Bounds from closed walks for the mass-imbalanced Hubbard model on the body-centred cubic lattice at n = 1

Spin-½ electrons move on an infinite three-dimensional lattice. The bond vectors, in the lattice basis, are (1,0,0), (0,1,0), (0,0,1), (1,1,1). Each site has eight bonds.

  H = Σ_bonds [−t↑ T↑_ij − t↓ T↓_ij] + Σ_sites U d_i,

with T↑_ij = c†_i↑ c_j↑ + h.c., T↓_ij = c†_i↓ c_j↓ + h.c., n_i = n_i↑ + n_i↓ and d_i = n_i↑ n_i↓. Here t↑ = 1, t↓ = 0.5 and U = 10. There is n = 1 electron per site, with any magnetization, and e is the ground-state energy per site. What do closed walks prove about e and ⟨d⟩?

Bounds are rounded outwards (lower ones down, upper ones up). Gaps come from the printed bounds, as does the percentage after “at least”, which is rounded down.

The Langer–Mattis bound. The lattice is bipartite, so averaging over particle–hole conjugation makes every ⟨n_iσ⟩ = ½. Then b_iσ = (2n_i,−σ − 1)c_iσ has {b, b†} = 1 and ⟨{c, b†}⟩ = 0, so c and b obey Pauli's principle as two orbitals would. Since d = (c†b + b†c)/4 + n_σ/2, H is quadratic in them apart from U/4 per site, and a level ε of the spin-up hopping matrix gives the block [[ε, 5/3], [5/3, 0]] for spin up and 0.5 times that for spin down, with U shared in the ratio of the hoppings. Filling the negative levels gives
  e ≥ 2.5 − avg √(0.5625ε² + 6.25),
where avg is the mean over that matrix's spectrum. The Fermi sea of the mean hopping in a staggered magnetic field ±Δ has ⟨d_i⟩ = ¼ − m_i², m_i being its staggered shift of ⟨n_i↑⟩. With |U|m² ≥ 2Δm − Δ²/|U|,
  e ≤ 2.5 + Δ²/10 − avg √(0.5625ε² + Δ²).

The band is ε = −2 cos k₁ − 2 cos k₂ − 2 cos k₃ − 2 cos(k₁ + k₂ + k₃). Let w count the walks of j steps to each site. Then Σw², averaged over the start, is M_2j = avg ε^2j.
  From the origin, by j:
    1: 1 on (−1,−1,−1), (−1,0,0), (0,−1,0), (0,0,−1), (0,0,1), (0,1,0), (1,0,0), (1,1,1). Σw² = 8.
    2: 8 on (0,0,0); 4 on 6 sites; 2 on 12 sites; 1 on 8 sites. Σw² = 216.
    3: 27 on 8 sites; 9 on 24 sites; 3 on 24 sites; 1 on 8 sites. Σw² = 8000.
    4: 216 on (0,0,0); 144 on 6 sites; 96 on 12 sites; 64 on 8 sites; 36 on 6 sites; 24 on 24 sites; 16 on 24 sites; 6 on 12 sites; 4 on 24 sites; 1 on 8 sites. Σw² = 343000.
    5: 1000 on 8 sites; 500 on 24 sites; 250 on 24 sites; 125 on 8 sites; 100 on 24 sites; 50 on 48 sites; 25 on 24 sites; 10 on 24 sites; 5 on 24 sites; 1 on 8 sites. Σw² = 16003008.
    6: 8000 on (0,0,0); 6000 on 6 sites; 4500 on 12 sites; 3375 on 8 sites; 2400 on 6 sites; 1800 on 24 sites; 1350 on 24 sites; 720 on 12 sites; 540 on 24 sites; 400 on 6 sites; 300 on 24 sites; 225 on 24 sites; 216 on 8 sites; 120 on 24 sites; 90 on 48 sites; 36 on 24 sites; 20 on 12 sites; 15 on 24 sites; 6 on 24 sites; 1 on 8 sites. Σw² = 788889024.
So M_2 = 8, M_4 = 216, M_6 = 8000, M_8 = 343000, M_10 = 16003008 and M_12 = 788889024.

In x = ε², the square root has negative even derivatives and positive odd ones. So Gauss's quadrature overestimates its mean, and Radau's, with an extra node at x = 0, underestimates it.
  One Gauss node, at M_2: e ≥ 2.5 − √(0.5625 × 8 + 6.25) ≥ −0.7788.
  One Radau node, at M_4/M_2 = 27 with weight M_2²/M_4 = 8/27, and Δ = 4.7: 2.5 + 2.209 − (19/27) × 4.7 − (8/27)√(0.5625 × 27 + 22.09) gives e ≤ −0.4074.
More nodes are zeros of the orthogonal polynomials P_(j+1) = εP_j − a_j P_(j−1), with a_j = 8, 19, 271/19, 89161/5149, ≈15.008, ≈16.834. Numbers marked ≈ are rounded from exact fractions, which the later steps use. An equation with ≈ has rounded coefficients, and the nodes solve the exact one. Each sum is of weight × square root, and its bound is certified from unrounded values.
  Gauss, to M_6: 19x² − 784x + 2168 = 0 at 2.98061 and 38.28255; 0.85782 × 2.81542 + 0.14218 × 5.27105 ≈ 3.16456, so e ≥ −0.6646.
  Radau, to M_8, Δ = 4.6: 271x² − 15875x + 157625 = 0 at 12.66912 and 45.91021; 0.56565 × 4.60000 + 0.35922 × 5.31849 + 0.07513 × 6.85452 ≈ 5.02748, so e ≤ −0.4114.
  Gauss, to M_10: x³ − 73.588x² + 1200.9x − 1712.5 ≈ 0 at 1.57469, 21.55197 and 50.46094; 0.74485 × 2.67128 + 0.20921 × 4.28637 + 0.04594 × 5.88509 ≈ 3.15682, so e ≥ −0.6569.
  Radau, to M_12, Δ = 4.6: x³ − 90.422x² + 2187.1x − 11504 ≈ 0 at 7.26891, 29.49501 and 53.65806; 0.48145 × 4.60000 + 0.36027 × 5.02481 + 0.12878 × 6.14418 + 0.02950 × 7.16538 ≈ 5.02758, so e ≤ −0.4115.
Walks of 16 steps give −0.6560 ≤ e ≤ −0.4115, and of 24 or 32 steps give −0.6559 ≤ e ≤ −0.4115, in 0.2 s. By Radau's rule the lower formula is at most −0.6558.

Anderson's bound instead spreads one cell of H − μN over equivalent terms of an operator h on the sites 000 001 011 101 111 112, numbered from 1, and takes its lowest level over all particle numbers. Sites are named by position, so 100 is the site at (1,0,0). The best weights, at μ = 5.01, round to
  h = −2(T↓_12 + T↓_15 + T↓_23 + T↓_24 + T↓_26 + T↓_35 + T↓_45 + T↓_56)/8 − 4(T↑_12 + T↑_15 + T↑_23 + T↑_24 + T↑_26 + T↑_35 + T↑_45 + T↑_56)/8 + 0.01(d_1 + d_3 + d_4 + d_6)/4 + 9.99(d_2 + d_5)/2 − 0.01(n_1 + n_3 + n_4 + n_6)/4 − 5(n_2 + n_5)/2.
With 0, 1, 2, … electrons the lowest levels are about 0.00, −3.14, −5.64, −6.024, −6.027, −6.029, −6.031, −6.032, −6.032, −6.032, −5.65, −3.15, −0.02. The proved minimum gives e ≥ −6.0319 + 5.01 = −1.0219. A separate certificate, not shown, has less rounded coefficients, and its own minimum over all particle numbers gives −1.0213.
Below, U varies, and the best bounds' gap is relative to |upper bound|.
U | Langer–Mattis | cluster | upper bound | gap
2.5 | −1.1590 | −1.7201 | −1.0032 | 16%
5 | −0.9288 | −1.4221 | −0.6953 | 34%
10 | −0.6559 | −1.0213 | −0.4115 | 59%
20 | −0.4000 | −0.6048 | −0.2193 | 82%
40 | −0.2173 | −0.3088 | −0.1117 | 95%
The cluster is better in no row. At large U the two formulas tend to −9/|U| and −4.5/|U|.

At U = 10, a Hartree–Fock state in a doubled cell (local spins up to 0.46, hardly any net spin, densities that differ by up to 0.06 on equivalent sites) improves the upper bound to −0.4353, so at least 9% of the gap between the two 32-step bounds lies on the upper side. Thus −0.6559 ≤ e ≤ −0.4353. The lower bound comes from walks of 32 steps, by a separate certificate that is not shown. Since e is concave in U with slope ⟨d⟩, the chord to U = 40 gives ⟨d⟩ ≥ (−0.2173 + 0.4353)/30 ≥ 0.007, and that to U = 2.5 gives ⟨d⟩ ≤ (−0.4353 + 1.1590)/7.5 ≤ 0.097. Uncertified, the lower formula's slope is 0.040, and the best trial state has 0.035.